One biased qubit and two modes with anisotropic and quadrature coupling

With Pauli matrices X, Y, Z and untruncated oscillators a and b, in units of a's quantum,
H = 0.25X + 1.5Z + a†a + b†b + [(0.4X + 0.2iY)a† + h.c.] + [0.8iYb† + h.c.].
Bound the ground energy E from below, by sums of squares and by constraints on the ground state's moments.

Bounds are rounded outwards (lower ones down, upper ones up). Gaps and percentages come from the printed numbers, unless stated otherwise.

H is real. A Ritz state with up to 8 quanta gives E ≤ −1.78799312, which is S ≈ 0.267 below the uncoupled level at −1.521. Dropping the squares A†A with A = 0.4X + 0.2iY + a and A†A with A = 0.8iY + b leaves −0.84 + 0.25X + 1.66Z, so E ≥ −2.5188, a gap of 2.7 S.

Any other squares A†A may be dropped too, if what remains acts on the qubit alone. Letting A combine a, a†, b, b† and qubit operators of the same symmetry gives −1.8242, closing 95% of that gap. Further terms in A, the best pair first, with the runners-up in brackets:
Zb and Zb†: −1.7962, 99% closed (in their place, the pair with Za would reach about −1.8056 and that with Xb −1.8236).
Za and Za†: −1.7909, 99.6% closed (in their place, the pair with Xb would reach about −1.7957 and that with iYa −1.7958).

Pruned and rounded, such a certificate is H = R + Σ Qᵢⱼvᵢ†vⱼ, with Q positive semidefinite and given by its lower triangle:
v = (X, iY, Z, a, a†, b, Zb, Zb†),
Q = [0.94; −0.75, 0.68; −0.13, 0.12, 0.03; 0.18, 0, 0.04, 0.93; 0.22, −0.2, −0.04, 0, 0.07; 0, 0, 0, 0, 0, 0.01; 0.51, −0.27, −0.05, 0.08, 0.07, 0, 0.85; −0.29, 0.27, 0.05, −0.07, −0.08, 0, 0, 0.14].
Expanding reproduces H's terms with oscillators, here up to adjoints:
Xa: 0.18 + 0.22 = 0.4
iYa: −0.2
iYb: −0.51 − 0.29 = −0.8
a†a: 0.93 + 0.07 = 1
b†b: 0.01 + 0.85 + 0.14 = 1
b: −0.05 + 0.05 = 0
Za: 0.04 − 0.04 = 0
Xb: −0.27 + 0.27 = 0
Zab: −0.07 + 0.07 = 0
Zb†a: 0.08 − 0.08 = 0
What remains is R = −1.86 + 0.01X, whose lowest eigenvalue gives E ≥ −1.87. This short version closes 89% of the first gap.

Allowing every A that is linear in the oscillators is the same as minimizing ⟨H⟩ over moments of degree 2 with all ⟨A†A⟩ ≥ 0, and gives −1.7905. An eigenstate also has ⟨[H, O]⟩ = 0, which that optimum violates. Of the most violated cases, these four gain most, with shares from unrounded bounds:
[H, iYb] = 0.8 + 3Xb − iYb − 0.5Zb − 0.8(Zab + Za†b) has the mean −0.017. Imposed alone, it closes 4.3% of what is left.
[H, Xb] = 0.8Z − Xb + 3iYb − 0.4(Zab − Za†b) − 1.6(Zb² − Zb†b) has the mean −0.018. Imposed alone, it closes 1.6% of what is left.
[H, iYa] = 0.2 − 0.4Z + 3Xa − iYa − 0.5Za − 0.8(Za² + Za†a) has the mean −0.0053. Imposed alone, it closes under 1% of what is left.
[H, Xa] = −0.4 + 0.2Z − Xa + 3iYa − 0.4(Za² − Za†a) − 1.6(Zab − Zb†a) has the mean −0.0043. Imposed alone, it closes under 1% of what is left.
A ground state has ⟨O†[H, O]⟩ ≥ 0 as well, since O cannot lower its energy. The cases that limit the fourth moments are
O = a²: ⟨0.8Xa†²a + 0.4iYa†²a + 2a†²a²⟩ ≤ 0.
O = ab: ⟨0.8iYa†b†a + 0.4Xa†b†b + 0.2iYa†b†b + 2a†b†ab⟩ ≤ 0.
O = b²: ⟨1.6iYb†²b + 2b†²b²⟩ ≤ 0.

In the table O runs over the products whose commutator fits the degree, and ⟨Oᵢ†[H, Oⱼ]⟩ is a positive matrix.
constraints | moments | lower bound | gap/S | time
degree 2: squares | 32 | −1.7905 | 0.0094 | 8 ms
and [H, O] | 32 | −1.7891 | 0.0041 | 10 ms
and O†[H, O] | 32 | −1.7891 | 0.0041 | 20 ms
degree 4: squares alone | 145 | −1.7905 | 0.0094 | 50 ms
and O†[H, O] for O = a², ab, b² | 145 | −1.788018 | 9.3e-5 | 40 ms
and [H, O] | 145 | −1.788006 | 4.8e-5 | 50 ms
and O†[H, O] | 145 | −1.78799315 | 1.1e-7 | 0.1 s
Squares of degree 4 alone gain nothing, as their quartic terms cannot cancel. The solver's residuals are bounded with the ground state's ‖aᵏψ‖ ≤ 0.6ᵏ and ‖bᵏψ‖ ≤ 0.8ᵏ, which follow from taking those powers for O. Maximizing ⟨H⟩ under the last row's constraints gives E ≤ −1.7879930 with no trial state.

With ⟨H⟩ held below the Ritz bound, the sixth row encloses these moments of the equal mixture of ground states:
moment | first row's optimum (uncertified) | proved
⟨X⟩ | −0.160 | [−0.1612, −0.1611]
⟨Z⟩ | −0.851 | [−0.8547, −0.8545]
⟨Xa⟩ | −0.141 | [−0.1409, −0.1407]
⟨iYa⟩ | 0.147 | [0.1438, 0.1439]
⟨iYb⟩ | 0.265 | [0.2544, 0.2545]
⟨a²⟩ | 0.027 | [0.0275, 0.0276]
⟨a†a⟩ | 0.028 | [0.0271, 0.0272]
⟨b†b⟩ | 0.092 | [0.0842, 0.0844]